E⊗e Jahn–Teller model with spin–orbit splitting: second level of a sector

A doublet (σz = ±1, σ₊ = σ₋† = |↑⟩⟨↓|) couples to the two circular components a and b of an untruncated vibration. In units of a's quantum,
H = a†a + b†b + 2.5σz + 0.4(aσ₊ + a†σ₋) + 0.4(b†σ₊ + bσ₋).
Enclose the second-lowest eigenvalue E among the states that H connects to |0,0,↓⟩ (no quanta in a, none in b).

Bounds are rounded outwards (lower ones down, upper ones up). Gaps and percentage errors come from the printed numbers.

aσ₊ annihilates |0,0,↓⟩, and b†σ₊ and a†σ₋ alternately generate |0,0,↓⟩, |0,1,↑⟩, |1,1,↓⟩, |1,2,↑⟩, |2,2,↓⟩, …. In this chain d(n) = ⟨n|H|n⟩ and β(n) = ⟨n−1|H|n⟩², counting sites from 0.
|j,j,↓⟩: d(2j) = j + j − 2.5 = 2j − 2.5, β(2j) = 0.16j.
|j,j+1,↑⟩: d(2j+1) = j + (j+1) + 2.5 = 2j + 3.5, β(2j+1) = 0.16(j+1).
Thus d = −2.5, 3.5, −0.5, 5.5, 1.5, 7.5, 3.5, 9.5, … and β = 0, 0.16, 0.16, 0.32, 0.32, 0.48, 0.48, 0.64, ….

For any weight q > 0, a link can lower the energy by at most qψ(n)² + (β/q)ψ(n−1)², by a completed square. So H ≥ diag R, with R(n) = d(n) − q(n) − β(n+1)/q(n+1) and q(0) = 0. For the tail, q(2j) = 0.8j and q(2j+1) = 1.6(j+1) give
R(2j) = 2j − 2.5 − 0.8j − 0.1 = 1.2j − 2.6,
R(2j+1) = 2j + 3.5 − 1.6(j+1) − 0.2 = 0.4j + 1.7.
Beyond site 4, R(n) ≥ R(6) = 1 ≥ x = −0.593, so there the pivots of H − x, eliminated inwards by p(n) = d(n) − x − β(n+1)/p(n+1), are at least q(n). From q(5) = 4.8, rounding down:
p(4): 2.093 − 0.48/4.8 → 1.993
p(3): 6.093 − 0.32/1.993 → 5.932
p(2): 0.093 − 0.32/5.932 → 0.039
p(1): 4.093 − 0.16/0.039 → −0.01
p(0): −1.907 + 0.16/0.01 → 14.093
With one negative pivot, Sylvester's law of inertia allows at most one level below x, so E ≥ −0.593.

Cutting the chain after site 4 can only raise each level (Ritz). At x = −0.591, rounding up:
p(4): 2.091 → 2.091
p(3): 6.091 − 0.32/2.091 → 5.938
p(2): 0.091 − 0.32/5.938 → 0.038
p(1): 4.091 − 0.16/0.038 → −0.119
p(0): −1.909 + 0.16/0.119 → −0.564
Two are negative, so E < −0.591.

Likewise, with more digits and enough sites to converge, for levels 1 to 3:
level | uncoupled | lower | upper
1 | −2.5 | −2.5270 | −2.5269
2 | −0.5 | −0.5923 | −0.5922
3 | 1.5 | 1.3449 | 1.3450
Levels 1 and 2 stay at least 1.93 apart.

Levels 1 to 3 have the mean spacing D ≈ 1.94. Each row is a separate certificate, whose pivots keep more digits than the worked ones.
last site kept | lower (pivots) | upper (chain cut there) | gap/D | time
1 | −1.40 (tail) | 3.53 | 2.5 | 3 ms
2 | −0.638 | −0.538 | 0.052 | 5 ms
3 | −0.5927 | −0.5908 | 9.8e-4 | 4 ms
4 | −0.592261 | −0.592192 | 3.6e-5 | 4 ms
5 | −0.5922334 | −0.5922323 | 5.7e-7 | 4 ms
6 | −0.592232925 | −0.592232908 | 8.8e-9 | 4 ms
(tail): set by the least R further out.

The uncertified eigenvector's largest weight is 98% on |1,1,↓⟩, with ⟨a†a⟩ ≈ 0.991, ⟨b†b⟩ ≈ 1.01 and ⟨σz⟩ ≈ −0.964. Second-order perturbation theory about site 2 gives −0.5 − 0.16/4 − 0.32/6 ≈ −0.59333, which is too low by 0.057% of D.